At which order in the interaction does each density-matrix bound fail? Carbon trioxide (CO₃), (10e, 9o)

The model geometry is planar C2v, with these bond lengths in Å: C–O1 1.16; C–O2, C–O3 1.31; O2–O3 1.47. H is the Coulomb Hamiltonian of 10 electrons in the 9 active orbitals of a ¹A₁ CASSCF/cc-pVDZ solution, with 10 inner orbitals (6 a₁, 1 a₂, 3 b₂) kept full. The orbitals listed are the canonical Hartree–Fock orbitals of this H. This finite model is defined by its integrals in double precision, and its lower bounds say nothing about the continuum.

Orbitals (C2v labels; main atomic weights):
1 (a₁): σ(C–O2, C–O3); O2/O3 2p 68%, C 2p 16%
2 (b₁): π(C–O, O–O); O2/O3 2p 68%, C 2p 24%
3 (b₂): σ(C–O2, C–O3); O2/O3 2p 69%, C 2p 23%
4 (a₁): σ(O2–O3); O2/O3 2p 95%
5 (b₁): mixed π; O1 2p 65%, O2/O3 2p 22%
6 (b₂): σ*(O2–O3); O2/O3 2p 92%
7 (b₁): π*(C–O1); C 2p 62%, O1 2p 27%
8 (b₂): σ*(C–O2, C–O3); C 2p 51%, O2/O3 2p 22%, non-valence 11%
9 (a₁): σ*(C–O2, C–O3); C 2s 41%, O2/O3 2p 24%, non-valence 10%

The determinant Φ with occupations |222220000⟩ lies at −262.3342 hartree. E is H's lowest singlet eigenvalue, in millihartree (mEh) from there, and −E will be called the correlation energy. Now let F be Φ's Fock operator and H(λ) = F + λ(H − F), with integrals again in double precision. E(λ) is its lowest singlet eigenvalue minus ⟨Φ|H(λ)|Φ⟩. How do the lower bounds on E(λ)/λ² depend on λ?

Energy bounds are rounded outwards (lower ones down, upper ones up). The gaps and percentages that follow come from the printed numbers.

⟨H⟩ is linear in the one- and two-electron density matrices (the moments), so its minimum under conditions that every state obeys is a lower bound, here certified in interval arithmetic. The minimizing moments are called the optimum. With annihilators a, occupations n = a†a and their total N, ⟨B†B⟩ ≥ 0 for any linear combination B of monomials aa (D), a†a† (Q) or a†a (G). For aaa (T1) or a†aa (T2), the three-electron terms cancel in ⟨B†B + BB†⟩ ≥ 0. The moments are spin-invariant, and obey the sum rules ⟨X(N − 10)⟩ = ⟨XS_z⟩ = 0 for X = 1 or a†a.

The orbital energies are −1121, −787, −728, −668, −569, 227, 300, 689, 720 mEh. As λ → 0, E/λ² tends to the MP2 energy. In it, moving electrons i,j → a,b gives −c(x² + y² − xy)/Δ, with the repulsion integrals x = (i,a|j,b) and y = (i,b|j,a), the rise Δ in orbital energies, and c = 1, 2 or 4 orderings of the indices. The largest terms are:
4,4 → 6,6: (4,6|4,6) = 222, so −222²/1790 = −27.5
3,4 → 6,9: (3,6|4,9) = 16 and (3,9|4,6) = 115, so −4×(16² + 115² − 16×115)/2343 = −19.9
5,5 → 7,7: (5,7|5,7) = 144, so −144²/1738 = −11.9
1,3 → 8,9: (1,8|3,9) = 76 and (1,9|3,8) = 107, so −4×(76² + 107² − 76×107)/3258 = −11.2
1,4 → 6,8: (1,6|4,8) = 6 and (1,8|4,6) = 79, so −4×(6² + 79² − 6×79)/2705 = −8.6
3,3 → 8,8: (3,8|3,8) = 126, so −126²/2834 = −5.6
1,1 → 9,9: (1,9|1,9) = 126, so −126²/3682 = −4.3
From unrounded integrals, all terms add up to −116.52 (uncertified).

Bounds on E/λ², from above by the numerically exact full-CI state Ψ, with each gap as a share of that correlation energy. Pauli caps each spin orbital at one electron, and – was not solved. At λ = 2, the lowest state is no longer one that resembles Φ.
λ | weight of Φ | upper | D+Pauli | DQ | DG | DQG | DQG+T1 | DQG+T1+T2
1/32 | 0.99995 | −117.29 | −109309 (93095%) | −571 (387%) | −130.23 (11%) | −124.56 (6.2%) | −119.31 (1.7%) | –
1/16 | 0.99979 | −118.08 | −55455 (46864%) | −570 (383%) | −131.14 (11%) | −125.43 (6.2%) | −120.11 (1.7%) | –
1/8 | 0.9992 | −119.7103 | −28527 (23730%) | −569 (375%) | −133.02 (11%) | −127.26 (6.3%) | −121.75 (1.7%) | −119.7131 (0.0023%)
1/4 | 0.9964 | −123.1158 | −15098 (12163%) | −569 (362%) | −137.06 (11%) | −131.18 (6.6%) | −125.29 (1.8%) | −123.1312 (0.013%)
1/2 | 0.9836 | −130.6821 | −8628 (6502%) | −585 (348%) | −146.41 (12%) | −140.20 (7.3%) | −133.43 (2.1%) | −130.7781 (0.073%)
1 | 0.911 | −150.277 | −5235 (3384%) | −943 (528%) | −172.4 (15%) | −164.66 (9.6%) | −156.25 (4.0%) | −150.939 (0.44%)
2 | 0.000 | −247.15 | −3350 (1255%) | −1598 (547%) | −305.1 (23%) | −273.8 (11%) | −262.79 (6.3%) | −250.29 (1.3%)
−1/2 | 0.9896 | −105.4579 | −14808 (13942%) | −623 (491%) | −118.00 (12%) | −113.28 (7.4%) | −108.09 (2.5%) | −105.5106 (0.050%)
−1 | 0.966 | −96.578 | −9797 (10044%) | −2025 (1997%) | −111.41 (15%) | −106.71 (10%) | −100.74 (4.3%) | −96.858 (0.29%)
seconds at λ = 1 | – | – | 0.2 | 0.2 | 0.4 | 0.6 | 1.3 | 7.8

If a gap in E goes as λᵖ, then doubling λ multiplies the gap in E/λ² by 2ᵖ⁻².
conditions | λ | p
D+Pauli | 1/32 to 1/16 | 2 + log₂(55336.92/109191.71) = 1.0
DQ | 1/32 to 1/16 | 2 + log₂(451.92/453.71) = 2.0
DG | 1/32 to 1/16 | 2 + log₂(13.06/12.94) = 2.0
DQG | 1/32 to 1/16 | 2 + log₂(7.35/7.27) = 2.0
DQG+T1 | 1/32 to 1/16 | 2 + log₂(2.03/2.02) = 2.0
DQG+T1+T2 | 1/8 to 1/4 | 2 + log₂(0.0154/0.0028) = 4.5
To judge by these couplings: D+Pauli fails already at first order; DQ, DG, DQG and DQG+T1 get the second-order (MP2) term wrong; DQG+T1+T2 has an error that falls much faster than λ².

An eigenvalue is the least value of a condition's mean square over B with coefficients of norm 1. These are uncertified, like the moments below (– if above −10⁻⁵).
λ | 1/8 | 1/4 | 1/2 | 1 | 2 | −1/2 | −1
G at the DQ optimum | −0.014 | −0.058 | −0.24 | −1.9 | −2.7 | −0.20 | −3.0
T1 at the DQG optimum | −0.00005 | −0.00020 | −0.0010 | −0.0059 | −0.071 | −0.0014 | −0.0046
T2 at the DQG optimum | −0.00010 | −0.00043 | −0.0022 | −0.013 | −0.12 | −0.0024 | −0.0087

At λ = 1/4, the DQ optimum violates G, for example on orbitals 5 [mixed π] and 7 [π*(C–O1)]. Take B₁ = a†₇↓a₅↓ and B₂ = a†₅↑a₇↑.
rounded mean of | Ψ | DQ
B₁†B₁ = n₅↓(1−n₇↓) = n₅↓ − n₅↓n₇↓ | 0.999 | 0.993
B₂†B₂ = (1−n₅↑)n₇↑ = n₇↑ − n₅↑n₇↑ | 0.001 | −0.002
B₁†B₂ = a†₅↓a₇↓a†₅↑a₇↑ = a†₅↑a†₅↓a₇↓a₇↑ | −0.023 | −0.068
The last column's −0.002 for B₂ is already impossible, and the cross term makes it worse. For B = B₁ + 9B₂, ⟨B†B⟩ = 0.993 − 81×0.002 − 18×0.068 = −0.393, against 0.666 in Ψ.

At λ = 1/4, the DQG optimum violates T1, for example on orbitals 5 [mixed π], 7 [π*(C–O1)] and 8 [σ*(C–O2, C–O3)]. For B = a₈↑a₇↑a₅↑ (braces are anticommutators), {B†, B} = n₅↑n₇↑n₈↑ + (1−n₅↑)(1−n₇↑)(1−n₈↑) = 1 − n₅↑ − n₇↑ − n₈↑ + n₅↑n₇↑ + n₅↑n₈↑ + n₇↑n₈↑ has the mean 0.00002 in Ψ, but −0.00009 in that optimum.

At λ = 1/4, the DQG optimum violates T2, for example on orbitals 2 [π(C–O, O–O)], 3 [σ(C–O2, C–O3)], 5 [mixed π] and 7 [π*(C–O1)]. Take B₁ = a†₃↑a₇↑a₂↑ and B₂ = a†₃↑a₇↑a₅↑.
rounded mean of | Ψ | DQG
{B₁†, B₁} = n₂↑(1−n₃↑)n₇↑ + (1−n₂↑)n₃↑(1−n₇↑) = n₃↑ − n₂↑n₃↑ + n₂↑n₇↑ − n₃↑n₇↑ | 0.00002 | 0.00005
{B₂†, B₂} = (1−n₃↑)n₅↑n₇↑ + n₃↑(1−n₅↑)(1−n₇↑) | 0.00003 | −0.00002
{B₁†, B₂} = [(1−n₃↑)n₇↑ − n₃↑(1−n₇↑)]a†₂↑a₅↑ = −(n₃↑ − n₇↑)a†₂↑a₅↑ | 0.00001 | −0.00010
The last column's −0.00002 for B₂ is already impossible, and the cross term makes it worse. For B = B₁ + B₂, ⟨B†B + BB†⟩ = 0.00005 − 0.00002 − 2×0.00010 = −0.00017, against 0.00007 in Ψ.

At λ = 2, the DQ optimum violates G, for example on orbitals 2 [π(C–O, O–O)] and 7 [π*(C–O1)]. For B = a†₂↑a₇↑, B†B = (1−n₂↑)n₇↑ = n₇↑ − n₂↑n₇↑ has the mean 0.033 in Ψ, but −0.581 in that optimum.

At λ = −1, the DG optimum violates Q, for example on orbitals 2 [π(C–O, O–O)] and 7 [π*(C–O1)]. For B = a†₂↑a†₇↑, B†B = (1−n₂↑)(1−n₇↑) = 1 − n₂↑ − n₇↑ + n₂↑n₇↑ has the mean 0.0001 in Ψ, but −0.0008 in that optimum.

The DQ gap is 36 times the DG gap with repulsion (λ = 1), and 130 times it with attraction (λ = −1).